Weighted clusters for the transverse-field Ising ferromagnet on the stacked triangular kagome lattice, J = (−1, −1, −1, −1), h = 3.5

Spins 1/2 with Pauli matrices X, Y, Z sit on the infinite stacked triangular kagome lattice (identical layers directly above each other). Its 3D cell has nine sites (A1 to A3, B1 to B6), and B5(0,−1,0) is B5 shifted by (0,−1,0) cells. Each cell's 27 bonds form four symmetry classes:
class 1, J₁ = −1: A1–B1, A1–B3, A1–B5(0,−1,0), A1–B6(0,−1,0), A2–B1, A2–B2, A2–B4, A2–B5, A3–B2, A3–B3, A3–B4(−1,0,0), A3–B6(−1,0,0) (in a layer, making sheets)
class 2, J₂ = −1: B1–B2, B1–B3, B2–B3, B4–B5, B4–B6, B5–B6 (in a layer, making triangles)
class 3, J₃ = −1: A1–A1(0,0,1), A2–A2(0,0,1), A3–A3(0,0,1) (between layers, making chains)
class 4, J₄ = −1: B1–B1(0,0,1), B2–B2(0,0,1), B3–B3(0,0,1), B4–B4(0,0,1), B5–B5(0,0,1), B6–B6(0,0,1) (between layers, making chains)
H = Σ J ZᵢZⱼ − h Σ Xᵢ counts each bond once, with h = 3.5. Bound the ground-state energy per site, e.

Bounds are rounded outwards (lower ones down, upper ones up). Unless stated otherwise, gaps and percentages come from the printed numbers.

Let z₁, z₂, z₃, z₄ be the means of ⟨ZZ⟩ over each class and x(A), x(B) those of ⟨X⟩ over each letter's sites. Then e = −(4/3)z₁ − (2/3)z₂ − (1/3)z₃ − (2/3)z₄ − (7/6)x(A) − (7/3)x(B). A site's X term anticommutes with its half of its bonds, of norm 3 at an A site and 3 at a B site. Their squares add, so e ≥ −(1/3)√(3.5² + 3²) − (2/3)√(3.5² + 3²) ≥ −4.6098.

Any state bounds e from above. These repeat a unit along the given cell vectors, perhaps with commuting or disjoint gates on top, so that interval arithmetic can evaluate them on the infinite lattice.
optimized unit | repeated by | e ≤
nine unentangled spins | (1,0,0) (0,1,0) (0,0,1) | −4.0208
nine spins with 27 commuting gates exp(−iθSᶻSᶻ), one a bond, in local axes | (1,0,0) (0,1,0) (0,0,1) | −4.0389
one 16-site and one 11-site cluster | (1,0,0) (0,1,1) (0,0,3) | −4.0329
one 16-site and one 11-site cluster joined by six 4-site and one 3-site gate | (1,0,1) (1,−1,−1) (0,0,3) | −4.0381

For Anderson's cluster bound, spread one cell's total couplings, −12 for z₁, −6 for z₂, −3 for z₃, −6 for z₄, −10.5 for x(A) and −21 for x(B), over the matching terms in a cluster, to make an operator W. Averaged over its symmetry copies, ⟨W⟩ = 9e in the ground state, so e ≥ λ/9 for its lowest eigenvalue λ. The weights can be tuned, and other terms added with weights that cancel over equivalent places, since neither changes that average. These are five of 38 clusters tried with tuned weights, each the best trade-off of bound and simplicity in its size range, except IV, picked as a weaker contrast:
I, a class-1 bond with six of its nine neighbours: A1, B1, B3, A2, A1(0,0,1), A1(0,0,−1), B1(0,0,1), B1(0,0,−1)
II, a square with six of its twelve neighbours: B1, B2, B2(0,0,1), B1(0,0,1), B3, B3(0,0,1), A1, A3, A1(0,0,1), A3(0,0,1)
III, B1 with its six neighbours and four further sites: B1, B2, B3, A1, A2, B1(0,0,1), B1(0,0,−1), A1(0,0,1), A1(0,0,−1), A2(0,0,1), A2(0,0,−1)
IV, a class-3 bond with nine of its ten neighbours: A1, A1(0,0,1), A1(0,0,−1), B1, B1(0,0,1), B3, B3(0,0,1), B5(0,−1,0), B5(0,−1,1), B6(0,−1,0), B6(0,−1,1)
V, a class-3 bond with eight of its ten neighbours and four further sites: A1, A1(0,0,1), B1, B3, B1(0,0,1), B3(0,0,1), B5(0,−1,0), B6(0,−1,0), B5(0,−1,1), B6(0,−1,1), B2, B2(0,0,1), B4(0,−1,0), B4(0,−1,1)

The table has certified lower bounds on e, with the number of free weights in brackets. The gap is from a row's best bound to the best trial state's energy, relative to that energy's magnitude, 4.0389.
cluster | sites | bonds by class | equal weights | tuned weights | added pair terms | added three-site terms | gap | seconds
I | 8 | 5+1+2+2 | −4.2403 | −4.1019 (7) | −4.0953 (22) | −4.0952 (82) | 1.4% | 1
II | 10 | 8+6+2+3 | −4.0937 | −4.0807 (4) | −4.0777 (16) | −4.0774 (92) | 0.95% | 4
III | 11 | 8+3+4+2 | −4.1519 | −4.0688 (6) | −4.0629 (21) | −4.0623 (98) | 0.58% | 42
IV | 11 | 8+4+2+4 | −4.1603 | −4.0814 (6) | −4.0770 (24) | −4.0758 (164) | 0.91% | 23
V | 14 | 8+12+1+6 | −4.0980 | −4.0642 (3) | −4.0620 (10) | not run | 0.57% | 20
On V, tuned weights close 57% of the gap from −4.0980 and added pair terms 3.7%.

Number the sites of III from 1 to 11. Each row's terms share its weight evenly.
for | terms | equal weight | mean in a ground state of that W | tuned weight
z₁ | 1–4, 1–5 | −3 | 0.731 | −8.2
z₁ | 2–5, 3–4 | −3 | 0.604 | −1.8
z₁ | 6–8, 6–10, 7–9, 7–11 | −6 | 0.504 | −2
z₂ | 1–2, 1–3 | −4 | 0.621 | −5.6
z₂ | 2–3 | −2 | 0.532 | −0.4
z₃ | 4–8, 4–9, 5–10, 5–11 | −3 | 0.552 | −3
z₄ | 1–6, 1–7 | −6 | 0.627 | −6
x(A) | 4, 5 | −3.5 | 0.559 | −7.9
x(A) | 8, 9, 10, 11 | −7 | 0.771 | −2.6
x(B) | 1 | −4.2 | 0.478 | −12.1
x(B) | 2, 3 | −8.4 | 0.719 | −4.5
x(B) | 6, 7 | −8.4 | 0.710 | −4.4
Equal weights let x(B) be 0.478 on site 1 but 0.719 on the equivalent site 2. Tuning gives these two terms the weights −12 and −2.3, and both means become 0.649 in a mixture of the tuned W's lowest states. With these rounded weights, interval Cholesky factorization proves W ≥ −36.6189, so e ≥ −4.0688.

That optimum still tells apart operators that the lattice makes equivalent. Added terms equalize the sets (a) and (b) in turn, each the best of up to four tried, using four of the 15 further free weights.
set | added terms | mean just before its turn | weight
(a) | Z₁Z₈, Z₁Z₉, Z₁Z₁₀, Z₁Z₁₁ | 0.549 | −7.2
(a) | Z₃Z₈, Z₃Z₉, Z₂Z₁₀, Z₂Z₁₁ | 0.569 | 4.6
(a) | Z₄Z₆, Z₄Z₇, Z₅Z₆, Z₅Z₇ | 0.567 | 2.6
(b) | Y₁Y₈, Y₁Y₉, Y₁Y₁₀, Y₁Y₁₁ | −0.019 | −2.4
(b) | Y₃Y₈, Y₃Y₉, Y₂Y₁₀, Y₂Y₁₁ | −0.004 | 1.6
(b) | Y₄Y₆, Y₄Y₇, Y₅Y₆, Y₅Y₇ | −0.010 | 0.8
The twelve earlier weights are now −9.6, −1.4, −1, −6, 0, −3, −6, −6.9, −3.6, −17.4, −1.2, −2.4. With this rounding, W ≥ −36.5755, so e ≥ −4.0640, a gain of 0.0048. With unrounded weights, the two steps bring 57% and 43% of the gain. The table's −4.0629 comes from a separate certificate, with all 21 free weights tuned to seven decimals.

The best lower bound is the table's entry for V with added pair terms, whose certificate isn't printed. So −4.0620 ≤ e ≤ −4.0389, which is 0.0181 to 0.0412 below the unentangled state's −4.0208. Quantum Monte Carlo on 2592 sites at temperature 1/10 gives an uncertified −4.0415 ± 0.0010.
uncertified mean | optimum of cluster V | best trial state | difference × coefficient in e
z₁ | 0.5920 | 0.6410 | −0.0653
z₂ | 0.5893 | 0.6416 | −0.0349
z₃ | 0.6162 | 0.6404 | −0.0081
z₄ | 0.6135 | 0.6400 | −0.0177
x(A) | 0.6406 | 0.6046 | 0.0420
x(B) | 0.6505 | 0.6048 | 0.1066
The last column adds up to 0.0226, which differs from cluster V's gap of 0.0231 owing to rounding.

Retuning cluster III, without added terms, at other values of h gives these bounds, beside some of its uncertified means:
h | e ≥ | x(A) | x(B)
0.5 | −3.0209 | 0.08 | 0.08
1.5 | −3.1886 | 0.25 | 0.25
2.5 | −3.5297 | 0.43 | 0.43
4.5 | −4.8336 | 0.87 | 0.84
5.5 | −5.7318 | 0.94 | 0.92
7.5 | −7.6462 | 0.98 | 0.97
Used as a trial state at another h, the original ground state has energy e + (−(1/3)x(A) − (2/3)x(B))(h − 3.5), which can't be below that row's bound. Since e ≤ −4.0389, h = 4.5 gives (1/3)x(A) + (2/3)x(B) ≤ (−4.8336 + 4.0389)/(−1) ≤ 0.795 and h = 2.5 gives (1/3)x(A) + (2/3)x(B) ≥ (−3.5297 + 4.0389)/1 ≥ 0.509.